Limits on short-range order in an alloy on the ABC-stacked triangular lattice

The infinite ABC-stacked triangular lattice consists of the integer points (x, y, z) with x − y ≡ z mod 3, with metric R² = x² + xy + y² + 4z². A fraction θ of the sites hold solute atoms (n = 1), and the rest host atoms (n = 0). Each symmetry class of pairs has a mean P = ⟨nᵢnⱼ⟩ and a Warren–Cowley parameter α = (P − θ²)/(θ − θ²).

class | R² | example | pairs per site
1 | 3 | (0,0,0) to (1,1,0) | 3
2 | 5 | (0,0,0) to (1,0,1) | 3
3 | 8 | (0,0,0) to (0,2,1) | 3
5 | 11 | (0,0,0) to (2,1,1) | 6

Bound α₅ from both sides, over all arrangements with (θ, α₁, α₂, α₃) = (1/6, −0.2, −0.1, −0.1), (1/2, −0.1, −0.4, 0.7), (1/2, 0.4, 0.25, −0.35), (1/2, 0.3, −0.5, −0.4) or (1/5, −0.25, 0, −0.2).

An inequality that holds in every state of a small cluster can be averaged over all the cluster's symmetry images. That makes it a linear constraint on the moments (θ, P₁, P₂, P₃, P₅) in any configuration, periodic or not. Below, a, b, c, … are the values on a cluster's sites, in order, and brackets give the classes of their pairs. Coexisting domains of periodic structures attain any weighted mean of their moments.

For (1/6, −0.2, −0.1, −0.1), P = (1 + 5α)/36.
Trivially P₁ ≥ 0, so α₁ ≥ −1/5. Let I be the pure host, with moments (0, 0, 0, 0, 0). Let II be solute atoms only at (0,0,0), (−1,1,1), (0,1,2), with periods (4,0,1), (0,4,−1), (−4,4,1) (16-site cell, space group R32), with moments (3/16, 0, 1/16, 0, 0). The mixture (1/9) I + (8/9) II attains it.
On the pair a (0,0,0), b (1,1,0) [in class 1], L₁ = ⟨b(1−a)⟩ = θ − P₁ ≥ 0.
P₁ = θ − L₁ ≤ 1/6, so α₁ ≤ 1. Let III be the pure solute, with moments (1, 1, 1, 1, 1). The mixture (5/6) I + (1/6) III attains it.

Now fix α₁ = −0.2, so that P₁ = 0.
Trivially P₂ ≥ 0, so α₂ ≥ −1/5. Let IV be solute atoms only where 7x + 2y − z ≡ 0 mod 18 (6-site cell, space group P-1), with moments (1/6, 0, 0, 0, 1/12). Pure IV attains it.
On the tetrahedron a (2,−1,0), b (0,0,0), c (1,1,0), d (1,0,1) [ab, ac, bc in class 1; ad, bd, cd in 2], the integer N = a+b+c−d has ⟨N⟩ = 2θ and ⟨N²⟩ = 4θ + 6P₁ − 6P₂, so N(N−1) ≥ 0 gives L₂ = θ + 3P₁ − 3P₂ ≥ 0.
P₂ = (θ + 3P₁ − L₂)/3 ≤ 1/18, so α₂ ≤ 1/5. Let V be solute atoms only where y ≡ 0 mod 3 (3-site cell, space group C2/m), with moments (1/3, 0, 1/9, 1/9, 1/9). The mixture (1/2) I + (1/2) V attains it.

Now fix α₂ = −0.1, so that P₁ = 0 and P₂ = 1/72.
Trivially P₃ ≥ 0, so α₃ ≥ −1/5. The mixture (1/36) I + (3/4) IV + (2/9) II attains it.
On the tetrahedron a (0,0,0), b (1,1,0), c (−1,2,0), d (1,0,1) [ab, ac, bc in 1; ad, bd in 2; cd in 3], N = a+b+c−d has ⟨N⟩ = 2θ and ⟨N²⟩ = 4θ + 6P₁ − 4P₂ − 2P₃, so N(N−1) ≥ 0 gives L₃ = θ + 3P₁ − 2P₂ − P₃ ≥ 0.
P₃ = θ + 3P₁ − 2P₂ − L₃ ≤ 5/36, so α₃ ≤ 4/5. Let VI be solute atoms only at (0,0,0), with periods (2,0,−1), (2,−2,1), (0,2,1) (4-site cell, space group R-3m), with moments (1/4, 0, 0, 1/4, 0). The mixture (3/8) I + (1/2) VI + (1/8) V attains it.

Now fix α₃ = −0.1, so that P₁ = 0, P₂ = 1/72 and P₃ = 1/72.
Trivially P₅ ≥ 0, so α₅ ≥ −1/5. Let VII be solute atoms only where 2x + z ≡ 0 mod 6 (6-site cell, space group C2/m), with moments (1/6, 0, 0, 0, 0). The mixture (1/18) I + (2/3) VII + (2/9) II + (1/18) VI attains it.
On the tetrahedron a (0,0,0), b (1,1,0), c (−1,2,0), d (0,−1,1) [ab, ac, bc in 1; ad in 2; bd, cd in 5], N = a+b+c−d has ⟨N⟩ = 2θ and ⟨N²⟩ = 4θ + 6P₁ − 2P₂ − 4P₅, so N(N−1) ≥ 0 gives L₄ = θ + 3P₁ − P₂ − 2P₅ ≥ 0.
P₅ = (θ + 3P₁ − P₂ − L₄)/2 ≤ 11/144, so α₅ ≤ 7/20. The mixture (1/8) I + (3/4) IV + (1/8) V attains it. These bounds on α₅ span 46% of a lone pair's range, −1/5 to 1.

For (1/2, −0.1, −0.4, 0.7), P = (1 + α)/4, so P₁ = 9/40, P₂ = 3/20 and P₃ = 17/40.
On (0,0,0), (2,1,1), (0,2,1) [bc in 1; ac in 3; ab in 5], (a+b−c)(a+b−c−1) ≥ 0 gives L₅ = θ − P₁ − P₃ + P₅ ≥ 0.
P₅ = P₁ + P₃ + L₅ − θ ≥ 3/20, so α₅ ≥ −2/5. Let VIII be solute atoms only where y ≡ 0 mod 2 (2-site cell, space group P2/m), with moments (1/2, 1/6, 1/6, 1/2, 1/6). Let IX be solute atoms only where z ≡ 0 mod 2 (2-site cell, space group R-3m), with moments (1/2, 1/2, 0, 0, 0). The mixture (1/30) VI + (4/5) VIII + (3/20) IX + (1/60) III attains it.
On a (2,0,−1), b (0,1,−1), c (2,−1,0), d (0,0,0), e (3,0,0), f (1,1,0), g (−1,2,0), k (2,2,0), l (0,3,0), m (2,1,1), o (0,2,1), add these lines, whose means follow the arrows:
  5(c + d + k + l) + 3(a + b + m + o) + 2(e + g) → 36θ
  ce + dg + ek + gl − 2(ab + mo) − 5(cf + df + fk + fl) → −20P₁
  5(af + bf + fm + fo) + 3(ac + ae + bd + bg + em + go + km + lo) → 44P₂
  −4(ak + bl + cm + do) − 5(ad + bc + ko + lm) → −36P₃
  −3(ag + al + be + bk + co + dm + eo + gm) → −24P₅
  2(ck + dl) − (cg + de + el + gk) → 0, in a further class 4, with R² = 9
  2(cl + dk) − 4eg → 0, in a further class 6, with R² = 12
Over 2¹¹ states the least sum is 0, so L₆ = 9θ − 5P₁ + 11P₂ − 9P₃ − 6P₅ ≥ 0.
P₅ = (9θ − 5P₁ + 11P₂ − 9P₃ − L₆)/6 ≤ 1/5, so α₅ ≤ −1/5. Let X be solute atoms only where x + 2y + z ≡ 0, 1 mod 4 (4-site cell, space group C2/m), with moments (1/2, 1/3, 1/12, 1/4, 1/4). The mixture (1/80) I + (27/40) VIII + (3/10) X + (1/80) III attains it. These bounds on α₅ span 10% of a lone pair's range, −1 to 1. They rule out α₅ = 0.

For (1/2, 0.4, 0.25, −0.35), P = (1 + α)/4, so P₁ = 7/20, P₂ = 5/16 and P₃ = 13/80.
On a (2,0,−1), b (2,−1,0), c (0,0,0), d (3,0,0), e (1,1,0), f (−1,2,0), g (2,2,0), k (0,3,0), l (1,0,1), m (−1,1,1), o (2,1,1), p (0,2,1), r (1,3,1), add:
  4e + 2p − (f + k + l + o) → 2θ
  −(mp + pr) − 2(ce + eg) → −6P₁
  −(ab + ad + cm + el + eo + fp + gr + kp) − 2(ae + ep) → −12P₂
  ac + ag + bo + cp + dl + em + er + fl + gp + ko → 10P₃
  af + ak + co + fr + gl + km → 6P₅
Over 2¹³ states the least sum is −2, so L₇ = 1 + θ − 3P₁ − 6P₂ + 5P₃ + 3P₅ ≥ 0.
P₅ = (3P₁ + 6P₂ + L₇ − 1 − θ − 5P₃)/3 ≥ 49/240, so α₅ ≥ −11/60. Let XI be solute atoms only where x + z ≡ 0 mod 2 (2-site cell, space group C2/m), with moments (1/2, 1/6, 1/3, 0, 1/3). Let XII be solute atoms only where x + 2y − z ≡ 0, 1 mod 4 (4-site cell, space group C2/m), with moments (1/2, 1/3, 5/12, 1/4, 1/4). The mixture (1/8) XI + (13/20) XII + (9/40) IX attains it.
On the sites of L₅, (a−b+c)(a−b+c−1) ≥ 0 gives L₈ = θ − P₁ + P₃ − P₅ ≥ 0.
P₅ = θ − P₁ + P₃ − L₈ ≤ 5/16, so α₅ ≤ 1/4. The mixture (13/80) I + (9/20) XI + (9/40) IX + (13/80) III attains it. These bounds on α₅ span 22% of a lone pair's range, −1 to 1.

For (1/2, 0.3, −0.5, −0.4), P = (1 + α)/4, so P₁ = 13/40, P₂ = 1/8 and P₃ = 3/20.
On a (2,−1,0), b (0,0,0), c (3,0,0), d (1,1,0), e (−1,2,0), f (2,2,0), g (0,3,0), k (3,−1,1), l (1,0,1), m (−1,1,1), o (2,1,1), p (0,2,1), r (1,3,1), add:
  −2(k + m + r) − 4(a + b + c + e + f + g) − 6d − 8(l + o + p) → −60θ
  2(lo + lp + op) + ab + ac + ad + bd + be + cd + cf + de + df + dg + eg + fg + kl + ko + lm + mp + or + pr → 24P₁
  2(dl + do + dp) + al + bl + co + ep + fo + gp → 12P₂
  ao + bp + cl + el + fp + go → 6P₃
  2(ap + bo + cp + eo + fl + gl) + am + bk + cr + er + fk + gm → 18P₅
Over 2¹³ states the least sum is −18, so L₉ = 3 − 10θ + 4P₁ + 2P₂ + P₃ + 3P₅ ≥ 0.
P₅ = (10θ + L₉ − 3 − 4P₁ − 2P₂ − P₃)/3 ≥ 1/10, so α₅ ≥ −3/5. Let XIII be solute atoms only where 2x + z ≡ 0, 1, 4 mod 6 (6-site cell, space group C2), with moments (1/2, 1/6, 2/9, 2/9, 2/9). Let XIV be solute atoms only where y ≡ 0, 1 mod 4 (4-site cell, space group P2/c), with moments (1/2, 1/6, 1/3, 1/6, 1/6). The mixture (3/20) VIII + (9/40) XIII + (3/20) XIV + (19/40) IX attains it.
On a (0,0,0), b (−1,2,0), c (1,0,1), d (2,1,1), e (0,2,1) [ab, cd, ce, de in 1; ac, be in 2; ae, bc in 3; ad, bd in 5], N = a+b+c−d+e has ⟨N⟩ = 3θ and ⟨N²⟩ = 5θ + 4P₂ + 4P₃ − 4P₅, so (N−1)(N−2) ≥ 0 gives L₁₀ = 1 − 2θ + 2P₂ + 2P₃ − 2P₅ ≥ 0.
P₅ = (1 − 2θ + 2P₂ + 2P₃ − L₁₀)/2 ≤ 11/40, so α₅ ≤ 1/10. Let XV be solute atoms only where 2x − y + z ≡ 0, 1, 2 mod 6 (6-site cell, space group C2/m), with moments (1/2, 5/18, 1/9, 2/9, 1/3). Let XVI be solute atoms only where x − y ≡ 0, 1 mod 4 (4-site cell, space group P2₁/m), with moments (1/2, 1/3, 1/6, 1/6, 1/3). The mixture (3/40) XI + (9/20) XV + (3/10) XVI + (7/40) IX attains it. These bounds on α₅ span 35% of a lone pair's range, −1 to 1.

For (1/5, −0.25, 0, −0.2), P = (1 + 4α)/25, so P₁ = 0, P₂ = 1/25 and P₃ = 1/125.
On a cluster of 16 sites, optimized weights (not listed), checked on all 2¹⁶ states, give L₁₁ = 12 − 72θ + 119P₁ + 43P₂ + 29P₃ + 58P₅ ≥ 0.
P₅ = (72θ + L₁₁ − 12 − 119P₁ − 43P₂ − 29P₃)/58 ≥ 28/3625, so α₅ ≥ −117/580. Let XVII be solute atoms only where y + 4z ≡ 0, 3 mod 8 (8-site cell, space group C2/c), with moments (1/4, 0, 1/12, 0, 1/24). Let XVIII be solute atoms only where y ≡ 0 mod 4 (4-site cell, space group P2/m), with moments (1/4, 0, 1/12, 1/12, 0). The mixture (12/25) VII + (4/25) II + (33/125) XVII + (12/125) XVIII only reaches −29/160.
P₅ = (θ + 3P₁ − P₂ − L₄)/2 ≤ 2/25, so α₅ ≤ 1/4. Let XIX be solute atoms only at (0,0,0), with periods (1,0,1), (3,−2,−1), (1,2,−1) (4-site cell, space group C2/m), with moments (1/4, 0, 1/12, 0, 1/12). The mixture (8/125) I + (12/25) IV + (48/125) XIX + (9/125) V attains it. These bounds on α₅ span 36% of a lone pair's range, −1/4 to 1.

The searches whose results were kept took 3 s.